Sturmian bounds for H₆⁵⁺ as a piece of the simple cubic lattice

Nuclei 1–6, each of charge 1, are fixed at (0,0,0), (0,0,1), (0,1,0), (0,1,1), (1,0,1) and (1,1,1), in units of 2.5. An electron in ℝ³, at distances r₁, …, r₆ from them, has H = −½Δ − 1/r₁ − … − 1/r₆ in atomic units. We enclose its ground energy E.

Bounds are rounded outwards (lower ones down, upper ones up), and the ratios Mv/v up for E's lower bound and down for its upper one. Gaps and percentages of −E come from the printed bounds.

The point group C₂v makes the sites within {1,3,5,6} and {2,4} equivalent. The table gives the distances Rᵢⱼ, the potential of the other charges Zⱼ, and ⟨H⟩ (rounded up) in each nucleus's own 1s orbital. Distances, overlaps and matrices are shown rounded, but used unrounded.
site | to 1 | to 2 | to 3 | to 4 | to 5 | to 6 | Σ Zⱼ/Rᵢⱼ | 1s energy
1 | 0 | 2.5 | 2.5 | 3.54 | 3.54 | 4.33 | 1.60 | −2.07
2 | 2.5 | 0 | 3.54 | 2.5 | 2.5 | 3.54 | 1.77 | −2.23
Site 2 gives E ≤ −2.23, and merging all 6 units of charge gives E ≥ −18.

In the inner product of −½Δ + k²/2, k/rᵢ = Σₙ Pᵢₙ/n, where Pᵢₙ projects on the n² Sturmians of shell n about site i (hydrogen orbitals, all with exponent k). So H ≥ −k²/2 exactly when K = Σ ZᵢPᵢₙ/n is at most k (Birman–Schwinger). Past shell N, replacing 1/n by 1/(N+1) raises K and gives a lower bound on E, while replacing it by 0 gives an upper bound. As Σₙ Pᵢₙ = 1, either leaves a finite matrix.

For N = 1, K ≤ 3 + ½Σ ZᵢPᵢ₁, and that sum's nonzero eigenvalues are those of Mᵢⱼ = S(Rᵢⱼ)Zⱼ, with the overlap S(R) = (1+kR)e^(−kR). For a positive v, the top one lies between the least and greatest (Mv)ᵢ/vᵢ (Collatz–Wielandt). At k = 3.55, S(2.5) = 0.0014 and the rest are under 0.0005. With v = 1 the greatest ratio is 1.005. So K ≤ 3 + 1.005/2 ≤ 3.55, and E ≥ −6.30125.
For the upper bound, K ≥ Σ ZᵢPᵢ₁. At k = 1.4, S(2.5) = 0.136, S(3.54) = 0.042 and S(4.33) = 0.016. Here are M, with its columns summed over equivalent sites, and a v:
M | 1,3,5,6 | 2,4 | v | Mv/v
1 | 1.194 | 0.178 | 3 | 1.431
2 | 0.356 | 1.136 | 4 | 1.402
So K reaches 1.402 ≥ 1.4, and E ≤ −0.98.

More shells, with k tuned, give these bounds in interval arithmetic. Only functions invariant under C₂v are needed, as the ground state is positive.
N | functions | tail 6/(N+1) | lower | upper | gap/(−E) | time
1 | 2 | 3 | −6.14 | −0.99 | 204% | 30 ms
2 | 9 | 2 | −3.61 | −1.47 | 85% | 30 ms
3 | 24 | 3/2 | −2.79 | −1.98 | 32% | 20 ms
4 | 50 | 6/5 | −2.61 | −2.33 | 11% | 30 ms
6 | 147 | 6/7 | −2.547 | −2.503 | 1.7% | 60 ms
8 | 324 | 2/3 | −2.537 | −2.517 | 0.79% | 0.2 s
12 | 1014 | 6/13 | −2.5317 | −2.5263 | 0.21% | 2.0 s
15 | 1920 | 3/8 | −2.5308 | −2.5278 | 0.12% | 8.7 s
From N = 8 to 15 the gap falls like N^−3.0. The upper bound passes site 2's −2.23 by N = 4. An uncertified Ritz calculation in 294 Gaussians gives −2.5296.

A cut only misprices the weight beyond it. Here, uncertified, are the N = 15 trial state's weights ⟨Pᵢₙ⟩ in percent, the Gaussians' ⟨1/rᵢ⟩ = −∂E/∂Zᵢ, and the same derivative of the N = 2 lower bound.
site | n=1 | 2 | 3 | 4 | 5 | 6 | n>6 | ⟨1/rᵢ⟩ | at N=2
1 | 5.9 | 12.8 | 25.2 | 30.1 | 17.0 | 4.1 | 4.9 | 0.436 | 1.07
2 | 18.4 | 25.4 | 28.0 | 18.8 | 5.9 | 1.0 | 2.5 | 0.622 | 1.29
So ⟨−½Δ⟩ ≈ −2.530 + 4×0.436 + 2×0.622 ≈ 0.46. Cutting only some sites from 8 shells to 2 drops the lower bound from −2.537 to −3.229 for {1,3,5,6} (27% of −E) and −2.664 for {2,4} (5.0%).

Taking one nucleus away, with the others fixed, releases its repulsion less the rise in E:
removed | N | new E | repulsion lost | net energy released
1 | 10 | [−2.1680, −2.1596] | [1.5966, 1.5967] | [1.225, 1.237]
2 | 10 | [−2.0691, −2.0593] | [1.7656, 1.7657] | [1.294, 1.307]
Losing nucleus 2 provably releases most among these.